Weighted Anderson clusters for the spin-½ Heisenberg two-leg ladder with four-spin exchange

Each cell n ∈ ℤ has spins aₙ and bₙ of length ½ (ħ = 1), and

H = Σₙ [aₙ·aₙ₊₁ + bₙ·bₙ₊₁ + 2 aₙ·bₙ + 4 (aₙ·aₙ₊₁)(bₙ·bₙ₊₁)].

Bound the ground-state energy per cell, e, by sharing each coupling among its copies in a finite cluster, equally and then optimally.

Gaps come from the printed, rounded bounds.

If the translates of K add up to H, then e is at least K's lowest level. All bounds are verified and rounded outwards. On the consecutive sites a₁, b₁, a₂, b₂ (written a₁…b₂), equal shares give

K = a₁·a₂ + b₁·b₂ + a₁·b₁ + a₂·b₂ + 4 (a₁·a₂)(b₁·b₂).

For total spin 1, with a₁ + b₁ and a₁ + b₁ + a₂ of lengths (0, ½), (1, ½) or (1, 3/2), the matrix is [[−3/4, −√3/3, √6/3], [−√3/3, −3/4, 0], [√6/3, 0, −3/4]]. The sectors of K begin at −0.75 for total spin 0 (2 multiplets), −1.75 for 1 (3) and 1.25 for 2 (1). So e ≥ −1.75.

On a₁…b₃, equal shares give

K = (1/2) (a₁·a₂ + a₂·a₃ + b₁·b₂ + b₂·b₃) + (2/3) (a₁·b₁ + a₂·b₂ + a₃·b₃) + 2 [(a₁·a₂)(b₁·b₂) + (a₂·a₃)(b₂·b₃)].

The sectors of K begin at −11/12 for total spin 0 (5 multiplets), −19/12 for 1 (9), −11/12 for 2 (5) and 1.25 for 3 (1). So e ≥ −19/12.

The lowest multiplet has ⟨a₁·b₁⟩ = −0.58, ⟨a₂·b₂⟩ = −0.08 and ⟨a₃·b₃⟩ = −0.58. To first order, moving part of a positive coupling to a copy with a higher mean raises the level. Optimizing and rounding gives

K = 0.5 a₁·a₂ + 0.5 a₂·a₃ + 0.5 b₁·b₂ + 0.5 b₂·b₃ + 0.5 a₁·b₁ + a₂·b₂ + 0.5 a₃·b₃ + 2 (a₁·a₂)(b₁·b₂) + 2 (a₂·a₃)(b₂·b₃).

The sectors of K begin at −1.116 for total spin 0, −(3 + 2√2)/4 ≈ −1.4571 for 1, −1.116 for 2 and 1.25 for 3. So e ≥ −1.458.

Matrix-product states of bond dimension χ give e ≤ −1.190 (χ = 2), −1.267 (χ = 4), −1.321 (χ = 8), −1.348 (χ = 16), −1.356 (χ = 32) and −1.358 (χ = 48). For 12 of the 21 clusters tried, picked by their results, the table has the lower bound with equal shares, that level's total spin, and the bound with optimized shares. A gap is the distance to −1.358 as a fraction of |e| ≈ 1.358.

cluster | spins | states | equal shares | total spin | gap | optimized | gap | time
a₁…b₂ | 4 | 16 | −1.75 | 1 | 29% | −1.75 | 29% | 0.01 s
a₁…a₃ | 5 | 32 | −1.902 | ½ | 40% | −1.75 | 29% | 0.02 s
a₁…b₃ | 6 | 64 | −19/12 | 1 | 17% | −1.458 | 7.4% | 0.02 s
a₁…a₄ | 7 | 128 | −1.650 | ½ | 22% | −1.458 | 7.4% | 0.03 s
a₁…b₄ | 8 | 256 | −1.555 | 1 | 15% | −1.458 | 7.4% | 0.2 s
a₁…a₅ | 9 | 512 | −1.566 | ½ | 15% | −1.455 | 7.1% | 0.4 s
a₁…b₅ | 10 | 1024 | −1.510 | 1 | 11% | −1.417 | 4.3% | 0.8 s
a₁…a₆ | 11 | 2048 | −1.529 | ½ | 13% | −1.417 | 4.3% | 2 s
a₁…b₆ | 12 | 4096 | −1.497 | 0 | 10% | −1.417 | 4.3% | 9 s
b₁…a₇ | 12 | 4096 | −1.549 | 0 | 14% | −1.417 | 4.3% | 7 s
a₁…a₇ | 13 | 8192 | −1.496 | ½ | 10% | −1.414 | 4.1% | 10 s
a₁…b₇ | 14 | 16384 | −1.476 | 0 | 8.7% | −1.396 | 2.8% | 12 s

So −1.396 ≤ e ≤ −1.358. The lower bound comes from the row a₁…b₇, by a separate certificate that is not printed. Optimized, a₁…b₃ already beats the −1.476 of 14 spins with equal shares. On a₁…b₅ optimizing gains 0.093. With the rest kept equal, reweighting aₙ·aₙ₊₁ and bₙ·bₙ₊₁ alone recovers 4% of the unrounded gain; aₙ·bₙ alone, 82%; (aₙ·aₙ₊₁)(bₙ·bₙ₊₁) alone, 6% (separate gains need not add up).

On a₁…b₇, the rounded shares below, listed from left to right, prove e ≥ −1.398. This cluster's −1.396 in the table above uses the shares before rounding. At the optimum, some state of the lowest level gives all copies of a term one mean. The means are uncertified.

term | copies' means at equal shares | new shares | common mean at the optimum | trial state
aₙ·aₙ₊₁ | −0.16, −0.20, −0.19, −0.19, −0.20, −0.16 | 0.07, 0.18, 0.25, 0.25, 0.18, 0.07 | −0.189 | −0.182
bₙ·bₙ₊₁ | −0.16, −0.20, −0.19, −0.19, −0.20, −0.16 | 0.07, 0.18, 0.25, 0.25, 0.18, 0.07 | −0.189 | −0.182
aₙ·bₙ | −0.57, −0.14, −0.33, −0.18, −0.33, −0.14, −0.57 | 0.05, 0.24, 0.45, 0.52, 0.45, 0.24, 0.05 | −0.287 | −0.281
(aₙ·aₙ₊₁)(bₙ·bₙ₊₁) | −0.09, −0.13, −0.12, −0.12, −0.13, −0.09 | 0.29, 0.71, 1, 1, 0.71, 0.29 | −0.111 | −0.108

Periodic rings have the uncertified energies per cell −1.4167 for 6 cells (below [−1.396, −1.358]), −1.3334 for 7 (above) and −1.3557 for 8 (above).

With coupling J on (aₙ·aₙ₊₁)(bₙ·bₙ₊₁), the cluster a₁…b₃ has these rounded best shares. The upper bounds use χ ≤ 16.

J | equal-share bound | shares of aₙ·aₙ₊₁ | bₙ·bₙ₊₁ | aₙ·bₙ | (aₙ·aₙ₊₁)(bₙ·bₙ₊₁) | e ≥ | e ≤
1 | −1.543 | 0.5, 0.5 | 0.5, 0.5 | 0.3, 1.4, 0.3 | 0.5, 0.5 | −1.514 | −1.466
2 | −1.393 | 0.5, 0.5 | 0.5, 0.5 | 0.5, 1, 0.5 | 1, 1 | −1.319 | −1.272
6 | −1.800 | 0.5, 0.5 | 0.5, 0.5 | 0.65, 0.7, 0.65 | 3, 3 | −1.792 | −1.594
8 | −13/6 | 0.5, 0.5 | 0.5, 0.5 | 2/3, 2/3, 2/3 | 4, 4 | −13/6 | −1.874